Frustrated array of π junctions on the lattice of corner-sharing octahedra: moment bootstrap

On the infinite lattice of corner-sharing octahedra (the anion sites of a cubic perovskite), each site has a phase θ and an integer charge n = −i∂/∂θ. A site has 8 neighbours. With θ_ij = θ_i − θ_j,
H = ½ Σ n_i² + Σ_⟨ij⟩ cos θ_ij.
Bound the ground-state energy per site, e.

Bounds and proved ranges are rounded outwards (lower ends down, upper ends up). Gaps come from the rounded bounds.

A first lower bound is an uncertainty relation. Let C + iS = −Σ_j exp i(θ − θ_j) around a site, so that C² + S² ≤ 64. For A = n − i(1/4)S, A†A ≥ 0 reads n² ≥ ¼C − (1/16)S². A site's energy is at least ½n² − ½C ≥ (1/32)C² − (3/8)C − 2, so e ≥ −25/8.

Trial states give the upper bounds −1.064 from a mean-field product with |⟨exp iθ⟩| = 0.86; −1.071 from a product of clusters of 4 sites.

The bootstrap works with the moments of a large periodic lattice's ground state, which stays a ground state when averaged over the space group, complex conjugation, the global phase and (θ, n) → (−θ, −n). Let 1 be a neighbour of site 0, with a prime for another such neighbour, and average over the choices. Products are Weyl-ordered. Then
e = ½⟨n²⟩ + 4⟨cos(θ₀ − θ₁)⟩.
Minimizing this under constraints that the ground state obeys gives a lower bound. For any operators O, the matrix ⟨O†O′⟩ is positive (positivity), and ⟨[H, O]⟩ = 0 (stationarity). As no O can lower the energy, the matrix G(O, O′) = ½⟨O†[H, O′] + O′†[H, O]⟩ is positive too (stability). For example,
⟨[H, n₀ exp i(θ₀ − θ₁)]⟩ = 1/2 + (7/2)⟨cos(θ₁ − θ₁′)⟩ − ⟨n₀n₁ cos(θ₀ − θ₁)⟩ + ⟨n₀² cos(θ₀ − θ₁)⟩ − ½⟨cos(2θ₀ − 2θ₁)⟩ − (7/2)⟨cos(2θ₀ − θ₁ − θ₁′)⟩ = 0
G(n, n) = −4⟨cos(θ₀ − θ₁)⟩
G(exp(iθ), exp(iθ)) = 1/2
G(n exp(iθ), n exp(iθ)) = 1/8 + (3/2)⟨n²⟩ − 4⟨cos(θ₀ − θ₁)⟩
G(exp(iθ), n exp(iθ)) = 1/4 + ⟨n²⟩

The first rung is positivity for the operators 1, n₀, and n_j and exp ±iθ_0j for the 8 neighbours j of site 0. Later rungs add stationarity and stability, which grow with the moments in use, and these groups of operators (not counting any that the first rung has):
phases (9 operators): exp iθ within one step
doubles (16 operators): exp 2iθ_ij on bonds at site 0
kicks (50 operators): exp iθ_i times 1, n_i, n_j or exp iθ_ij on the same bonds
currents (32 operators): n_i exp ±iθ_ij there
Each dual certificate is checked in interval arithmetic. Its residual is controlled by a priori bounds from ⟨n²⟩ ≤ 8.1, which holds because e is at most the energy of n = 0.

Each row keeps the earlier constraints. Where there was a choice, the first column shows the gap that each candidate would leave, and the best was taken. Gaps to −1.071 are relative to the best trial state's gain over the state n = 0, which is 1.071.
gap if added | added | moments | largest matrix | e ≥ | gap | seconds (other candidates excluded)
– | first rung | 17 | 26 | −1.422 | 33% | 0.02
phases 33%, doubles 33%, kicks 17%, currents 17%, stationarity 33%, stability 33% | kicks | 55 | 50 | −1.252 | 17% | 0.06
phases 17%, doubles 17%, currents 17%, stationarity 17%, stability 17% | stationarity | 55 | 50 | −1.251 | 17% | 0.06
phases 17%, doubles 17%, currents 17%, stability 16% | stability | 276 | 50 | −1.243 | 16% | 0.4
phases 16%, doubles 16%, currents 15% | currents | 276 | 58 | −1.229 | 15% | 0.6
phases 15%, doubles 14% | doubles | 374 | 74 | −1.224 | 14% | 1
– | phases | 374 | 74 | −1.224 | 14% | 1
The last rung has 43 stationarity equations. Its gap is 16% without stability, 16% without currents, 15% without stationarity, 15% without kicks, 15% without doubles and still 14% without phases.

Some optimal moments of the first and last rungs follow. They are uncertified, and quantities at an optimum use their unrounded values. Extremizing a moment on the last rung, with the energy held below the best trial state's, proves a range for it. A dash marks a first-rung moment that isn't in e.
moment | first rung | last rung | proved range
⟨n²⟩ | 0.49 | 0.71 | 0.53 to 0.99
⟨cos(θ₀ − θ₁)⟩ | −0.417 | −0.394 | −0.404 to −0.335
⟨n₀n₁⟩ | – | −0.09 | −0.26 to 0.18
⟨cos(2θ₀ − 2θ₁)⟩ | – | 0.26 | −0.23 to 0.41
At the last optimum, G(exp(iθ), n exp(iθ))² ≤ G(exp(iθ), exp(iθ)) G(n exp(iθ), n exp(iθ)) reads 0.956² ≤ 0.500 × 2.76. In all, −1.224 ≤ e ≤ −1.071. Fitted to the last rung's moments, the operator A ≈ n₀ + 0.43i Σ_j sin θ_0j − 0.016i Σ_j sin 2θ_0j has ⟨A†A⟩ = 0.000060 before rounding, against 0.71 for its first term alone, so its square is a nearly tight constraint.

With kicks, stationarity, stability, currents and doubles added, at other Josephson couplings:
factor | e ≥ | trial state's e | ⟨n²⟩
1/4 | −0.164 | −0.080 | 0.06 to 0.52
1/2 | −0.49 | −0.36 | 0.25 to 0.72
2 | −2.87 | −2.65 | 0.92 to 1.38
4 | −6.36 | −6.05 | 1.44 to 1.95